The magnetization curve of the spin-1 XXZ J₁–J₂ chain with biquadratic exchange

Each site n ∈ ℤ has a spin Sₙ of length 1 (ħ = 1), and

H = H₀ − h Sᶻ_total, with H₀ = Σₙ [SˣₙSˣₙ₊₁ + SʸₙSʸₙ₊₁ + 2 SᶻₙSᶻₙ₊₁ + 1.5 (SˣₙSˣₙ₊₂ + SʸₙSʸₙ₊₂) + 3 SᶻₙSᶻₙ₊₂ − 0.5 (Sₙ·Sₙ₊₁)²].

Bound M, the ground state's Sᶻ per site, for h ≥ 0.

Bounds on energies, M and h are rounded outwards (lower ones down, upper ones up). Widths come from the printed bounds.

Let e(h) be the ground-state energy per site. At h = 9, the translates of

K = 0.5 (Sˣ₁Sˣ₂ + Sʸ₁Sʸ₂) + 0.5 (Sˣ₂Sˣ₃ + Sʸ₂Sʸ₃) + Sᶻ₁Sᶻ₂ + Sᶻ₂Sᶻ₃ + 1.5 (Sˣ₁Sˣ₃ + Sʸ₁Sʸ₃) + 3 Sᶻ₁Sᶻ₃ − 0.25 (S₁·S₂)² − 0.25 (S₂·S₃)² − 3.75 Sᶻ₁ − 1.5 Sᶻ₂ − 3.75 Sᶻ₃

add up to H. The lowest sectors of K begin at −5.622 for total Sᶻ = 0 (7 states), −6.7584 for 1 (6), −6.25 for 2 (3) and −4.5 for 3 (1). So e(9) ≥ −6.759.

Below, L ≤ e comes in the same way from clusters of up to seven spins, with optimized weights. These are separate certificates, which are not printed, and L(9) = −5.962 improves on the bound from K. A matrix-product state with ⟨H₀⟩ ≤ ε and magnetization m (both rounded safely) gives e ≤ U = ε − hm, rounded up. Reversing all spins shows that M ≥ 0 for h > 0. A ground state at h is a trial state at h′, so (h′ − h)M ≤ U(h) − L(h′), and the best h′ on each side gives the last column. A cluster certificate proves M = 1 for h > 13.167.

h | ε | m | U | L | proved M
0 | −4.0785 | 0 | −4.0785 | −4.137 | within ±0.051
1.5 | −4.0785 | 0 | −4.0785 | −4.158 | 0 to 0.11
3 | −4.0785 | 0 | −4.0785 | −4.23 | 0 to 0.25
4.5 | −2.8304 | 0.3333 | −4.3302 | −4.443 | 0.06 to 0.36
6 | −2.8304 | 0.3333 | −4.8302 | −4.884 | 0.25 to 0.38
7.5 | −2.8304 | 0.3333 | −5.3301 | −5.397 | 0.29 to 0.43
9 | −2.1944 | 0.408 | −5.8664 | −5.962 | 0.32 to 0.54
10.5 | −0.5243 | 0.5772 | −6.5849 | −6.671 | 0.41 to 0.74
12 | 1.923 | 0.7967 | −7.6374 | −7.689 | 0.64 to 0.91
13.5 | 4.5 | 1 | −9 | −9 | 1

The trial states stay at m ≈ 0 from h = 0 to 3, but with U − L up to 0.1515 there, M is held only loosely. The trial state at h = 0 has, averaged over n, ⟨SˣₙSˣₙ₊₁ + SʸₙSʸₙ₊₁⟩ = −0.110, ⟨SᶻₙSᶻₙ₊₁⟩ = −0.014, ⟨SˣₙSˣₙ₊₂ + SʸₙSʸₙ₊₂⟩ = −0.305, ⟨SᶻₙSᶻₙ₊₂⟩ = −0.887 and ⟨(Sₙ·Sₙ₊₁)²⟩ = 1.641.

The trial states stay at m ≈ 1/3 (1/3 of saturation) from h = 4.5 to 7.5, but with U − L up to 0.1128 there, M is held only loosely. The trial state at h = 4.5 has, averaged over n, ⟨SˣₙSˣₙ₊₁ + SʸₙSʸₙ₊₁⟩ = −0.168, ⟨SᶻₙSᶻₙ₊₁⟩ = −0.276, ⟨SˣₙSˣₙ₊₂ + SʸₙSʸₙ₊₂⟩ = −0.230, ⟨SᶻₙSᶻₙ₊₂⟩ = −0.281 and ⟨(Sₙ·Sₙ₊₁)²⟩ = 1.848.

At h = 6, the rows 4.5 and 9 give (−4.443 + 4.8302)/1.5 ≤ M ≤ (−4.8302 + 5.962)/3. That interval depends on the cluster as follows. The row S₁S₂S₃ beats the −6.759 of K on the same cluster, because K has simple weights in place of the optimal ones.

cluster | L(4.5) | L(9) | M(6) | width, as a part of saturation | time
S₁S₂S₃ | −5.27 | −6.733 | 0 to 0.64 | 64% | 0.05 s
S₁…S₄ | −4.907 | −6.214 | 0 to 0.47 | 47% | 0.08 s
S₁…S₅ | −4.559 | −6.073 | 0.18 to 0.42 | 24% | 0.6 s
S₁…S₆ | −4.49 | −5.992 | 0.22 to 0.39 | 17% | 1 s
up to 7 spins | −4.443 | −5.962 | 0.25 to 0.38 | 13% | 9 s

The rounded table can't prove an exactly flat plateau, but it limits how wide one can be. A state of magnetization M has ⟨H₀⟩ ≥ L + hM for every row of the first table. To be a ground state it must lie at or below every trial energy, which is possible only between the fields listed here for chosen values of M.

M | ⟨H₀⟩ ≥ | lowest h | highest h
0 | −4.137 | 0 | (−2.8304 + 4.137)/0.3333 ≤ 3.93
1/3 | −2.884 | (−2.884 + 4.0785)/(1/3) ≥ 3.58 | (−2.1944 + 2.884)/(0.408 − 1/3) ≤ 9.24
1/2 | −1.421 | (−1.421 + 2.8304)/(0.5 − 0.3333) ≥ 8.45 | (1.923 + 1.421)/(0.7967 − 0.5) ≤ 11.28